A one-particle bond with moving nuclei: (t, d, π⁻)

With rounded mass ratios and Coulomb forces alone, (t, d, π⁻) has masses 20, 13.4 and 1 and charges 1, 1 and −1. In the 3D continuum (ħ = 1),
H = p₁²/40 + 5p₂²/134 + p₃²/2 + 1/r₁₂ − 1/r₁₃ − 1/r₂₃.
E is the bottom of the spectrum at zero total momentum.

Final and intermediate bounds are rounded outwards (lower ones down, upper ones up) unless uncertified, with their coefficients and those of P rounded in the safe direction. The gap comes from the printed bounds.

1. Trial states. Any state's mean energy bounds E from above. With R = r₁₂, take ψ² = Rⁿ exp(−r₁₃ − r₂₃ − (b − 1)R). Integrating out particle 3 leaves R the weight (3 + 3R + R²)Rⁿ⁺²e^(−bR), and a factor 1/r₁₃ replaces the bracket by 3 + 3R. Below, the integrals are in units of n!/bⁿ⁺¹. By parts, ψ = e^(−F) has ⟨pᵢ²⟩ = ⟨∇ᵢ²F⟩/2. With ⟨1/r₂₃⟩ = ⟨1/r₁₃⟩, that gives ⟨p₃²⟩ = ⟨1/r₁₃⟩ and ⟨p₁²⟩ = ⟨p₂²⟩ = ⟨2/r₁₃ + 2(b − 1)/R − n/R²⟩/4. The kinetic energy is T = (2847/5360)⟨1/r₁₃⟩ + (2(b − 1)⟨1/R⟩ − n⟨1/R²⟩)/(10720/167), and the net attraction is V = 2⟨1/r₁₃⟩ − ⟨1/R⟩. The best dilation gives −V²/(4T). A scan up to n = 24 suggests the last of these:
n = 0, b = 1.1: the norm is 6/1.1² + 18/1.1³ + 24/1.1⁴ ≈ 34.87467, and ⟨1/r₁₃⟩ ≈ (6/1.1² + 18/1.1³)/34.87467 ≈ 0.529965 and ⟨1/R⟩ ≈ (3/1.1 + 6/1.1² + 6/1.1³)/34.87467 ≈ 0.349647.
So T ≤ 0.28259, V ≥ 0.71028 and E ≤ −0.71028²/(4·0.28259) ≤ −0.4463.
n = 2, b = 1.8: the norm is 36/1.8² + 180/1.8³ + 360/1.8⁴ ≈ 76.26886, and ⟨1/r₁₃⟩ ≈ (36/1.8² + 180/1.8³)/76.26886 ≈ 0.550360, ⟨1/R⟩ ≈ (9/1.8 + 36/1.8² + 60/1.8³)/76.26886 ≈ 0.346133 and ⟨1/R²⟩ ≈ (3 + 9/1.8 + 12/1.8²)/76.26886 ≈ 0.153453.
So T ≤ 0.29618, V ≥ 0.75458 and E ≤ −0.75458²/(4·0.29618) ≤ −0.4806.
n = 7, b = 3.6: the norm is 216/3.6² + 2160/3.6³ + 7920/3.6⁴ ≈ 110.1166, and ⟨1/r₁₃⟩ ≈ (216/3.6² + 2160/3.6³)/110.1166 ≈ 0.571784, ⟨1/R⟩ ≈ (24/3.6 + 216/3.6² + 720/3.6³)/110.1166 ≈ 0.352040 and ⟨1/R²⟩ ≈ (3 + 24/3.6 + 72/3.6²)/110.1166 ≈ 0.138237.
So T ≤ 0.31716, V ≥ 0.79152 and E ≤ −0.79152²/(4·0.31716) ≤ −0.4938.

2. Fixed nuclei, from below. Dropping p₁² and p₂² can only lower E (Brattsev and Epstein). With r₁ and r₂ for r₁₃ and r₂₃, E is at least the least value of ε + 1/R, where ε is the lowest level of h = −∇²/2 − 1/r₁ − 1/r₂ with centres R apart. Put ξ = (r₁ + r₂)/R, η = (r₂ − r₁)/R, x = η² and ψ = (ξ + c)^σ·e^(−pξ)P(x), with σ = 2R/(2p) − 1. Then hψ/ψ + 2p²/R² = (GP/P − f)/(2r₁r₂), where y = 1/(ξ + c),
f = σ[2pc + σ + 1 − 2(p(c² − 1) + cσ)y + (σ − 1)(c² − 1)y²] and GP = (1 − x)(p²P − 2P′ − 4xP″) + 4xP′.
By Barta's inequality, P > 0 and GP ≥ P·max f prove that h is at least −2p²/R². P comes from the power series, and a polynomial is nonnegative on [0, 1] if its coefficients' running sums are.
R = 1.5, p = 1.19: σ = 3/2.38 − 1 ≈ 0.26050, and c = 0.9 gives f ≤ 0.887 − 0.004y + 0.037y² ≤ 0.896 for 0 < y ≤ 1/1.9. P = 1 + 0.26x + 0.02x² has GP − 0.896P = 0.0001 + 0.039126x + 0.042216x² − 0.028322x³ ≥ 0. So R²ε ≥ −2.8322.
R = 3.7, p = 2.38: σ = 7.4/4.76 − 1 ≈ 0.55462, and c = 0.895 gives f ≤ 3.226 − 0.025y + 0.050y² ≤ 3.227 for 0 < y ≤ 1/1.895. P = 1 + 1.218x + 0.384x² + 0.057x³ has GP − 3.227P = 0.0014 + 0.0043532x + 0.0067224x² + 0.3578022x³ − 0.3228708x⁴ ≥ 0. So R²ε ≥ −11.3288.
R = 9.4, p = 5.2: σ = 18.8/10.4 − 1 ≈ 0.80769, and c = 0.926 gives f ≤ 9.239 − 0.010y + 0.023y² ≤ 9.241 for 0 < y ≤ 1/1.926. P = 1 + 8.89x + 15.3x² + 11.2x³ + 4.62x⁴ + 1.24x⁵ has GP − 9.241P = 0.019 + 0.93311x + 1.9391x² − 2.6832x³ + 0.42338x⁴ + 33.54596x⁵ − 33.5296x⁶ ≥ 0. So R²ε ≥ −54.08.

3. Between those distances. R²ε is concave, since in units of R the operator R²h is linear in R. So it lies above its chords, and for U = ε + 1/R:
R ≤ 0.73: the united atom gives R²ε ≥ −2R², and U ≥ −0.631.
0.73 to 1.5: R²ε ≥ 0.609 − 2.295R, so U ≥ 0.609/R² − 1.295/R ≥ −0.689, with the minimum at R ≈ 0.941.
1.5 to 3.7: R²ε ≥ 2.962 − 3.863R, so U ≥ 2.962/R² − 2.863/R ≥ −0.692, with the minimum at R ≈ 2.07.
3.7 to 9.4: R²ε ≥ 16.424 − 7.501R, so U ≥ 16.424/R² − 6.501/R ≥ −0.644, with the minimum at R ≈ 5.05.
R ≥ 9.4: ε rises with R (Lieb and Simon), so U ≥ −54.08/9.4² ≥ −0.613.
So E ≥ −0.692.

Result: −0.692 ≤ E ≤ −0.4938. The gap is 40.1% of the trial state's total binding, 0.4938. The continuum starts with the atom of particles 1 and 3, at −(20/21)·1²/2 = −10/21. So the system is bound by at least 0.0176, which the state with n = 0 fails to prove. The exact fixed-nucleus curve, which guided each R and p, would give −0.603 as the lower bound (uncertified).